Weighted clusters for the spin-1/2 XY model on the triangle-decorated PtS net, J = (1, 1, 1), Δ = 0

Spins 1/2 sit on the infinite PtS net with an extra site joined to both ends of every bond. Its 3D cell has twelve sites (A1, A2, B1, B2, C1 to C8), and B1(0,−1,0) is B1 shifted by (0,−1,0) cells. Each cell's 24 bonds form three symmetry classes:
class 1, J₁ = 1: A1–B1, A1–B1(0,−1,0), A1–B2(0,0,1), A1–B2(0,−1,1), A2–B1, A2–B1(−1,0,0), A2–B2, A2–B2(−1,0,0) (original bonds, making a connected net)
class 2, J₂ = 1: A1–C2(0,−1,1), A1–C4, A1–C6, A1–C7, A2–C1, A2–C3, A2–C5(−1,0,0), A2–C8 (making four-arm stars)
class 3, J₃ = 1: B1–C1, B1–C3(1,0,0), B1–C6(0,1,0), B1–C7, B2–C2, B2–C4(0,0,−1), B2–C5, B2–C8 (making four-arm stars)
H = Σ J (SˣᵢSˣⱼ + SʸᵢSʸⱼ + Δ SᶻᵢSᶻⱼ) counts each bond once, with Δ = 0 and ħ = 1. Bound the ground-state energy per site, e.

Bounds are rounded outwards (lower ones down, upper ones up), and a tiny safety margin can shift even round values. Unless stated otherwise, gaps and percentages come from the printed numbers.

Let t₁, t₂, t₃ be the means of ⟨SˣSˣ + SʸSʸ⟩ over each class and z₁, z₂, z₃ those of ⟨SᶻSᶻ⟩ over each class. Then e = (2/3)t₁ + (2/3)t₂ + (2/3)t₃. One bond splits by its total Sᶻ, with levels −0.5, 0.5, 0. Term by term, e ≥ −2 × 0.5 = −1.0000.

Any state bounds e from above. These repeat a unit along the given cell vectors, perhaps with commuting or disjoint gates on top, so that interval arithmetic can evaluate them on the infinite lattice.
optimized unit | repeated by | e ≤
twelve unentangled spins | (1,0,0) (0,1,0) (0,0,1) | −0.25 + 10⁻⁶
twelve spins with 24 commuting gates exp(−iθSᶻSᶻ), one a bond, in local axes | (1,0,0) (0,1,0) (0,0,1) | −0.2656
one 14-site and one 10-site cluster | (1,0,0) (0,2,0) (0,0,1) | −0.2712
one 14-site and one 10-site cluster joined by five 4-site gates | (1,0,0) (0,2,0) (0,0,1) | −0.2832

For Anderson's cluster bound, spread one cell's total couplings, 8 for t₁, 8 for t₂, 8 for t₃, 0 for z₁, 0 for z₂ and 0 for z₃, over the matching terms in a cluster, to make an operator W. Averaged over its symmetry copies, ⟨W⟩ = 12e in the ground state, so e ≥ λ/12 for its lowest eigenvalue λ. The weights can be tuned, and other terms added with weights that cancel over equivalent places, since neither changes that average. These are six of 50 clusters tried with tuned weights, each the best trade-off of bound and simplicity in its size range, except V, picked as a weaker contrast:
I, C1 with its two neighbours and two further sites: C1, A2, B1, C5(−1,0,0), B2(−1,0,0)
II, a class-2 bond with five of its seven neighbours: A1, C2(0,−1,1), B2(0,−1,1), C6, B1(0,−1,0), C4, C7
III, C1 with its two neighbours and six further sites: C1, A2, B1, C8, B2, A2(1,0,0), C3(1,0,0), C7, C6(0,1,0)
IV, C1 with its two neighbours and nine further sites: C1, A2, B1, C8, B2, A2(1,0,0), C3(1,0,0), C3, C7, C6(0,1,0), A1, A1(0,1,0)
V, a class-1 square with eight of its 20 neighbours: A1, B1, A1(0,1,0), B2(0,0,1), C4, C7, C2(0,0,1), C6(0,1,0), C1, C3(1,0,0), C5(0,0,1), C8(0,0,1)
VI, C1 with its two neighbours and eleven further sites: C1, A2, B1, C8, B2, A2(1,0,0), C3(1,0,0), C3, B1(−1,0,0), C7, C6(0,1,0), A1, A1(0,1,0), C5

The table has certified lower bounds on e, with the number of free weights in brackets. The gap is from a row's best bound to the best trial state's energy, relative to that energy's magnitude, 0.2832.
cluster | sites | bonds by class | equal weights | tuned weights | added pair terms | added four-site terms | gap | seconds
I | 5 | 2+2+2 | −0.3334 | none free | none free | none free | 18% | <0.1
II | 7 | 2+4+2 | −0.4819 | −0.3334 (2) | −0.3334 (4) | −0.3334 (15) | 18% | 0.2
III | 9 | 4+3+5 | −0.4158 | −0.3264 (16) | −0.3237 (30) | not run | 14% | 0.4
IV | 12 | 6+6+5 | −0.3752 | −0.3076 (22) | −0.3065 (46) | not run | 8.2% | 5
V | 12 | 4+4+8 | −0.4111 | −0.3223 (2) | −0.3209 (4) | not run | 13% | 1
VI | 14 | 7+7+7 | −0.3334 | −0.3045 (30) | −0.3031 (72) | not run | 7.0% | 39
On VI, tuned weights close 58% of the gap from −0.3334 and added pair terms 2.8%.

Number the sites of V from 1 to 12. Each row's terms share its weight evenly.
for | terms | equal weight | mean in a ground state of that W | tuned weight
t₁ | 1–2, 1–4, 2–3, 3–4 | 8 | −0.233 | 8
t₂ | 1–5, 1–6, 3–7, 3–8 | 8 | −0.315 | 8
t₃ | 2–6, 2–8, 4–5, 4–7 | 4 | 0.185 | 7.5
t₃ | 2–9, 2–10, 4–11, 4–12 | 4 | −0.322 | 0.5
z₁ | 1–2, 1–4, 2–3, 3–4 | 0 | −0.042 | 0
z₂ | 1–5, 1–6, 3–7, 3–8 | 0 | −0.079 | 0
z₃ | 2–6, 2–8, 4–5, 4–7 | 0 | 0.017 | −0.8
z₃ | 2–9, 2–10, 4–11, 4–12 | 0 | −0.084 | 0.8
Equal weights let t₃ be −0.322 on 2–9 but 0.185 on the equivalent 2–6. Tuning gives these two terms the weights 0.13 and 1.9, and both means become −0.184 in a mixture of the tuned W's lowest states. For total Sᶻ = 0, 1, 2, 3, 4, W's lowest levels are −3.8693, −3.8682, −3.8666, −3.6389, −3.2287, and no other sector goes below the least of them. With these rounded weights, interval Cholesky factorization proves W ≥ −3.8693, so e ≥ −0.3225. The table's −0.3223 comes from a separate certificate, with the weights tuned to seven decimals.

That optimum still tells apart operators that the lattice makes equivalent. Added terms equalize the sets (a) and (b) in turn.
set | added terms | mean just before its turn | weight
(a) | Sᶻ₅Sᶻ₇, Sᶻ₆Sᶻ₈ | −0.008 | −0.15
(a) | Sᶻ₉Sᶻ₁₀, Sᶻ₁₁Sᶻ₁₂ | 0.106 | 0.15
(b) | SˣSˣ + SʸSʸ on 5–7, 6–8 | 0.015 | −0.07
(b) | SˣSˣ + SʸSʸ on 9–10, 11–12 | 0.249 | 0.07
The eight earlier weights are now 8, 8, 7.6, 0.4, 0, 0, −1.19, 1.19. With this rounding, W ≥ −3.8512, so e ≥ −0.3210, a gain of 0.0015. With unrounded weights, the two steps bring 60% and 40% of the gain. The table's −0.3209 comes from a separate certificate, with the weights tuned to seven decimals.

The best lower bound is the table's entry for VI with added pair terms, whose certificate isn't printed. So −0.3031 ≤ e ≤ −0.2832, which is 0.0332 to 0.0531 below the unentangled state's −0.25.
uncertified mean | optimum of cluster VI | best trial state | difference × coefficient in e
t₁ | −0.0017 | 0.0415 | 0.0288
t₂ | −0.2471 | −0.2273 | 0.0132
t₃ | −0.2059 | −0.2391 | −0.0221
z₁ | 0.0019 | 0.0166 | 0.0000
z₂ | −0.1033 | −0.0702 | 0.0000
z₃ | −0.0768 | −0.0906 | 0.0000
The last column adds up to 0.0199, which is cluster VI's gap.

Retuning cluster IV, without added terms, at other values of Δ gives these bounds, beside some of its uncertified means:
Δ | e ≥ | z₁ | z₂ | z₃
−0.6 | −0.3001 | 0.25 | 0.25 | 0.25
−0.4 | −0.2605 | −0.01 | −0.10 | −0.06
−0.2 | −0.2833 | −0.01 | −0.10 | −0.06
0.2 | −0.3330 | −0.01 | −0.11 | −0.07
0.4 | −0.3593 | −0.02 | −0.11 | −0.08
0.8 | −0.4147 | −0.02 | −0.11 | −0.08
Used as a trial state at another Δ, the original ground state has energy e + ((2/3)z₁ + (2/3)z₂ + (2/3)z₃)(Δ), which can't be below that row's bound. Since e ≤ −0.2832, Δ = 0.8 gives (2/3)z₁ + (2/3)z₂ + (2/3)z₃ ≥ (−0.4147 + 0.2832)/0.8 ≥ −0.165 and Δ = −0.4 gives (2/3)z₁ + (2/3)z₂ + (2/3)z₃ ≤ (−0.2605 + 0.2832)/(−0.4) ≤ −0.056.